Cutting a 10-site piece of the triangular lattice into fragments: lower bounds in the Hubbard model

The sites, with one orbital each, lie on a triangular grid:

                   1
 2   3   4   5   6   7
   8       9  10

The 14 nearest-neighbour bonds are 2–3–4–5–6–7, 9–10, 1–6, 1–7, 2–8, 3–8, 4–9, 5–9, 5–10 and 6–10. The Hamiltonian is H = −t Σ hᵢⱼ + U Σ nᵢ↑nᵢ↓, where hᵢⱼ = Σσ (c†ᵢσ cⱼσ + h.c.) hops along a bond. Here t = 1 and U = 4, so energies are in units of t.

We bound E₀, the lowest energy of this finite lattice model with 10 electrons, using interacting pieces of at most five sites.

Bounds are rounded outwards (lower ones down, upper ones up), unless marked “about”. Gaps and percentages come from the printed numbers.

From above, the best determinant found, which breaks spin symmetry with |n↑ − n↓| up to 0.85, gives −4.856 and a Lanczos vector of spin 0 over 63,504 determinants gives E₀ ≤ −6.101, with a hopping energy of −10.3. For a lower bound, put xᵢ = nᵢ − 1 and qᵢ = xᵢ²/2. Since Σxᵢ = 0, the on-site terms equal 4Σqᵢ, and any multiple μΣxᵢ can be subtracted. If H is cut into pieces, E₀ is at least the sum of their lowest eigenvalues, each taken over all electron numbers N and spins S (Anderson's bound).

Start with the stars (a site and its neighbours). A piece that lies inside a larger one is dropped. Each term is shared equally among those of the four pieces that contain it. Here μ = 0.6.

piece | how many | N, S | energy ≥
−(h₁₆ + h₁₇ + h₆₇) − 0.5(h₅₆ + h₅,₁₀ + h₆,₁₀) + 4(q₁ + q₇) + (4/3)q₅ + 2(q₆ + q₁₀) − 0.6(x₁ + x₇) − 0.2x₅ − 0.3(x₆ + x₁₀) | 1 | 5, 1/2 | −2.305
−(h₂₃ + h₂₈ + h₃₈) − 0.5h₃₄ + 4(q₂ + q₈) + 2q₃ + (4/3)q₄ − 0.6(x₂ + x₈) − 0.3x₃ − 0.2x₄ | 1 | 4, 0 | −1.865
−0.5(h₃₄ + h₄₅ + h₄₉ + h₅₉) + 2(q₃ + q₉) + (4/3)(q₄ + q₅) − 0.3(x₃ + x₉) − 0.2(x₄ + x₅) | 1 | 4, 0 | −1.217
−0.5(h₄₅ + h₄₉ + h₅₆ + h₅₉ + h₅,₁₀ + h₆,₁₀) − h₉,₁₀ + (4/3)(q₄ + q₅) + 2(q₆ + q₉ + q₁₀) − 0.2(x₄ + x₅) − 0.3(x₆ + x₉ + x₁₀) | 1 | 6, 0 | −2.218

So E₀ ≥ −2.305 − 1.865 − 1.217 − 2.218 = −7.605. The pieces' ground states disagree: ⟨h₅,₁₀⟩ is 0.19 in {4, 5, 6, 9, 10} but 1.51 in {1, 5, 6, 7, 10} (the symmetry-averaged trial state has 0.21), and ⟨q₄⟩ is 0.127 in {2, 3, 4, 8} but 0.213 in {4, 5, 6, 9, 10} (the trial state has 0.124). Moving a little of a term to the piece where it contributes the higher energy raises the sum.

The next table tunes the shares, then adds a free-electron piece that spans the whole graph (its minimum is −Σ|one-electron levels|), and then lets overlapping pieces trade terms Sᵢ·Sⱼ, xᵢxⱼ and longer hops that cancel in the sum. Each entry has its own tuned μ.

pieces | how many | sites in each | equal | tuned | free piece | trades | gap/hopping energy | seconds
bonds | 14 | 2 | −19.80 | −19.74 | −11.59 | −11.59 | 53% | 1.8
stars | 4 | 4–5 | −7.58 | −6.74 | −6.74 | −6.68 | 5.6% | 1.6
connected triples | 18 | 3 | −11.84 | −8.63 | −8.30 | −8.11 | 20% | 2.3
connected sets of four | 24 | 4 | −12.19 | −7.10 | −7.10 | −6.95 | 8.2% | 9.0

For the stars, the three steps remove 57%, 0% and 4% of the equal shares' gap. Without the free piece, the tuned bonds do worse than simply dropping U, which gives about −13.48.

Here is a whole certificate on the stars, with the shares from the column “tuned” rounded. Here μ = 0.6. A piece's slack is its mean in the trial state less its bound.

piece | copies | N, S | energy ≥ | slack
−(h₁₆ + h₁₇ + h₆₇) − 0.2(h₅₆ + h₆,₁₀) + 4(q₁ + q₇) + 0.1(q₅ + q₁₀) + 2.15q₆ − 0.6(x₁ + x₇) − 0.4x₆ | 1 | 5, 1/2 | −1.633 | 0.118
−(h₂₃ + h₂₈ + h₃₈) − 0.25h₃₄ + 4(q₂ + q₈) + 2.6q₃ − 0.1q₄ − 0.6(x₂ + x₈) − 0.5x₃ + 0.05x₄ | 1 | 3, 1/2 | −1.574 | 0.070
−0.75h₃₄ − 0.5h₄₅ − 0.55h₄₉ − 0.1h₅₉ + 1.4q₃ + 3.2q₄ + 0.2q₅ + 0.35q₉ − 0.1(x₃ + x₅) − 0.45x₄ − 0.15x₉ | 1 | 5, 1/2 | −1.236 | 0.226
−0.5h₄₅ − 0.45h₄₉ − 0.8(h₅₆ + h₆,₁₀) − 0.9h₅₉ − (h₅,₁₀ + h₉,₁₀) + 0.9q₄ + 3.7q₅ + 1.85q₆ + 3.65q₉ + 3.9q₁₀ − 0.2(x₄ + x₆) − 0.5x₅ − 0.45x₉ − 0.6x₁₀ | 1 | 5, 1/2 | −2.322 | 0.250

So E₀ ≥ −1.633 − 1.574 − 1.236 − 2.322 = −6.765. The slacks add up to 0.664, which is this certificate's gap, and 38% of that lies in the piece on {4, 5, 6, 9, 10}. The best entry in the table of all the cuts gives −6.68 ≤ E₀ ≤ −6.101.